LiH³⁺ at a bond length of 0.8 in a magnetic field of 80: from a local energy fitted at a few configurations to a proof

An electron moves around two fixed nuclei on the z axis: A, of charge 3, at z = −0.4, and B, of charge 1, at z = 0.4. Its distances are a from A, b from B and ρ from the axis. A magnetic field of strength 80 is parallel to z. In the symmetric gauge, and with spin left out, it adds 80²/8 times the squared distance from the axis. E is the lowest level with angular momentum 0 about the z axis. In atomic units, without the constant Coulomb energy between A and B,
  H = −∇²/2 + V, with V = −3/a − 1/b + 800ρ².
A large variational calculation gives E ≈ 23.5568 (computed), and the continuum starts at 40. The task is to prove a lower bound without a basis set.

Use the prolate spheroidal coordinates λ = 5(a + b)/4 and μ = 5(a − b)/4, and let p = λ² − μ², so that λ ≥ 1, −1 ≤ μ ≤ 1 and V = 128(1 − μ²)(λ² − 1) − 10λ/p + 5μ/p. The lowest state is unique and has no nodes, so it is a function of λ and μ. With Δ = ∇²,
  |∇λ|² = 25(λ² − 1)/(4p), |∇μ|² = 25(1 − μ²)/(4p), ∇λ·∇μ = 0, Δλ = 25λ/(2p), Δμ = −25μ/(2p).

The local energy of φ = exp(−S) is
  W = Hφ/φ = V + ΔS/2 − |∇S|²/2.
For any state ψ of this form, integration by parts gives ⟨ψ|H − W|ψ⟩ = ∫|∇ψ − ψ∇φ/φ|²/2 ≥ 0, so E ≥ inf W (Barta's inequality). Here S must be finite inside the region. It may have cusps, but no kink across a surface, which would add a delta function to W. It is easy to choose the coefficients that maximize the lowest W on a sample of configurations, but that proves nothing, since the optimum tends to push W down wherever it is not sampled. So minimize W numerically to find a counterexample, a simple configuration where W is lower, add it to the sample, and optimize again. The coefficients are rounded one at a time, optimizing the rest again. Rounding can lower W a little. The final bound is a round number just below inf W, and its gap to E comes from the printed numbers. Where W can diverge, the constraint is that its leading coefficient is not negative. Limits are for ε → 0⁺.

Take S = αλ + βμ + γ(1 − μ²)(λ² − 1) + δμ²(1 − μ²)(λ² − 1)/λ, for which
  ∂S/∂λ = α − δμ²(1 − μ²)(λ² − 1)/λ² + 2γλ(1 − μ²) + 2δμ²(1 − μ²),
  ∂S/∂μ = β + 2δμ(1 − μ²)(λ² − 1)/λ − 2γμ(λ² − 1) − 2δμ³(λ² − 1)/λ,
  ΔS = 25δ(1 − μ²)²(λ² − 1)/(2λp) + 25δμ²(1 − μ²)(λ² − 1)²/(2λ³p) + 25αλ/(2p) − 225δμ²(1 − μ²)(λ² − 1)/(2λp) − 25βμ/(2p) + 25γλ²(1 − μ²)/p + 25γμ²(λ² − 1)/p + 25δλμ²(1 − μ²)/p + 25δμ⁴(λ² − 1)/(λp).
The last two terms of S were picked by scanning about 55 simple ones, with constants sized from the variational wave function. That scan already optimized S over all configurations, and proved E ≥ 19.5 with
  S = 1.64λ + 0.8μ + 2.67(1 − μ²)(λ² − 1) − 0.57μ²(1 − μ²)(λ² − 1)/λ.
Here the coefficients are found again from a sample, and the known optimum's gap to E sets how finely to round, and when to stop.

Begin with a sample of typical configurations, drawn at random from the variational wave function and moved to the nearest points of a coarse grid:
  λ = 1.2, μ = 0 (in the midplane): W ≈ 47.99 + 5.208α + 12.5γ + 1.591δ − (0.9772α + 2.345γ)² − (1.473β)²
  λ = 1.2, μ = −1 (on the axis, 0.080 from A): W ≈ −38.6 + 17α + 14.2β + 12.5γ + 10.4δ − (1.77α)²
  λ = 1.4, μ = −1 (on the axis, 0.16 from A): W ≈ −19.8 + 9.11α + 6.51β + 12.5γ + 8.93δ − (1.77α)²
  λ = 1.1, μ = −0.5 (0.24 from A): W ≈ 6.1 + 7.16α + 3.26β + 12.5γ + 1.48δ − (0.827α + 1.36γ + 0.283δ)² − (1.56β + 0.328γ − 0.149δ)²
  λ = 1.04, μ = −0.5 (0.22 from A): W ≈ −7.68 + 7.82α + 3.76β + 12.5γ + 2.35δ − (0.554α + 0.864γ + 0.2δ)² − (1.68β + 0.137γ − 0.0659δ)²

Round 1. The best coefficients for the sample are about δ = 0.97, γ = 2.1, β = 0.54 and α = 1.7, and the lowest W in it is then 25.1. That is above the computed E, so W must be lower somewhere else.
A counterexample is λ = 1, μ = ε − 1 (at A), where
  εW → 25α/8 + 25β/8 − 15/2.
With these coefficients that is −0.50, so W → −∞. Add it to the sample.

Round 2. The best coefficients for the sample are about δ = 1, γ = 2.1, β = 0.54 and α = 1.9, and the lowest W in it is then 24.9. That is above the computed E, so W must be lower somewhere else.
A counterexample is λ = 1.3, μ = −0.8 (0.20 from A), where
  W ≈ 15.6 + 7.738α + 4.762β + 12.5γ + 0.3093δ − (1.433α + 1.341γ + 0.5255δ)² − (1.035β + 1.143γ + 0.2461δ)².
With these coefficients that is 12.4. Add it to the sample.

Round 3. The best coefficients for the sample are about δ = −0.52, γ = 2.53, β = 1.36 and α = 1.15, and the lowest W in it is then 22.3.
A counterexample is λ = 1 + ε, μ = 1 (at B), where
  εW → 25α/8 − 25β/8 − 5/2.
With these coefficients that is −3.2, so W → −∞. Add it to the sample.

Round 4. The best coefficients for the sample are about δ = 0, γ = 2.25, β = 0.8 and α = 1.6, and the lowest W in it is then 20.1.
A counterexample is λ = 1.2, μ = −0.9 (0.12 from A), where
  W ≈ −15.49 + 11.9α + 8.929β + 12.5γ + 3.701δ − (1.477α + 0.6737γ + 0.3853δ)² − (0.9708β + 0.7689γ + 0.3973δ)².
With these coefficients that is 17.5. Add it to the sample.

Round 5. The best coefficients for the sample are about δ = −0.62, γ = 2.65, β = 0.86 and α = 1.66, and the lowest W in it is then 19.9.
A counterexample is λ = 1.001, μ = 1 (on the axis, 0.00040 from B), where
  W ≈ −2503.75 + 3126.56α − 3123.44β + 12.5γ + 12.4875δ − (1.76777α)².
With these coefficients that is 17.0. Add it to the sample.

Round 6. The best coefficients for the sample are about δ = −0.62, γ = 2.65, β = 0.86 and α = 1.67, and the lowest W in it is then 19.8.
A counterexample is λ = 1.1, μ = 1 (on the axis, 0.040 from B), where
  W ≈ −28.57 + 32.74α − 29.76β + 12.5γ + 11.36δ − (1.768α)².
With these coefficients that is 17.9. Add it to the sample.

Round 7. The best coefficients for the sample are about δ = −0.6, γ = 2.7, β = 0.8 and α = 1.63, and the lowest W in it is then 19.6.
A counterexample is λ = 1.4, μ = −0.6 (0.32 from A), where
  W ≈ 68.02 + 5.469α + 2.344β + 12.5γ − 0.9406δ − (1.369α + 2.454γ + 0.4765δ)² − (1.118β + 1.288γ − 0.2576δ)².
With these coefficients that is 19.2. Add it to the sample.

Round 8. The best coefficients for the sample are about δ = −0.6, γ = 2.64, β = 0.82 and α = 1.7, and the lowest W in it is then 19.6.
A counterexample is λ = 1.2, μ = 1 (on the axis, 0.080 from B), where
  W ≈ −15.91 + 17.05α − 14.2β + 12.5γ + 10.42δ − (1.768α)².
With these coefficients that is 19.1. Add it to the sample.

Round 9. The best coefficients for the sample are about δ = −0.57, γ = 2.68, β = 0.8 and α = 1.63, and the lowest W in it is then 19.6.
No configuration is much lower now. With S = 1.63λ + 0.8μ + 2.68(1 − μ²)(λ² − 1) − 0.57μ²(1 − μ²)(λ² − 1)/λ, the inequality W ≥ 19.4, with its denominators cleared, was verified rigorously for all configurations by Bernstein subdivision. That proves E ≥ 19.4, which leaves a gap of 4.2 to the computed E. This bound is worse than the 19.5 that the scan had already proved. Without rounding, the lowest W in the sample could reach 19.7 (computed). So no coefficients can give more than about that, and the rest of the gap needs more terms.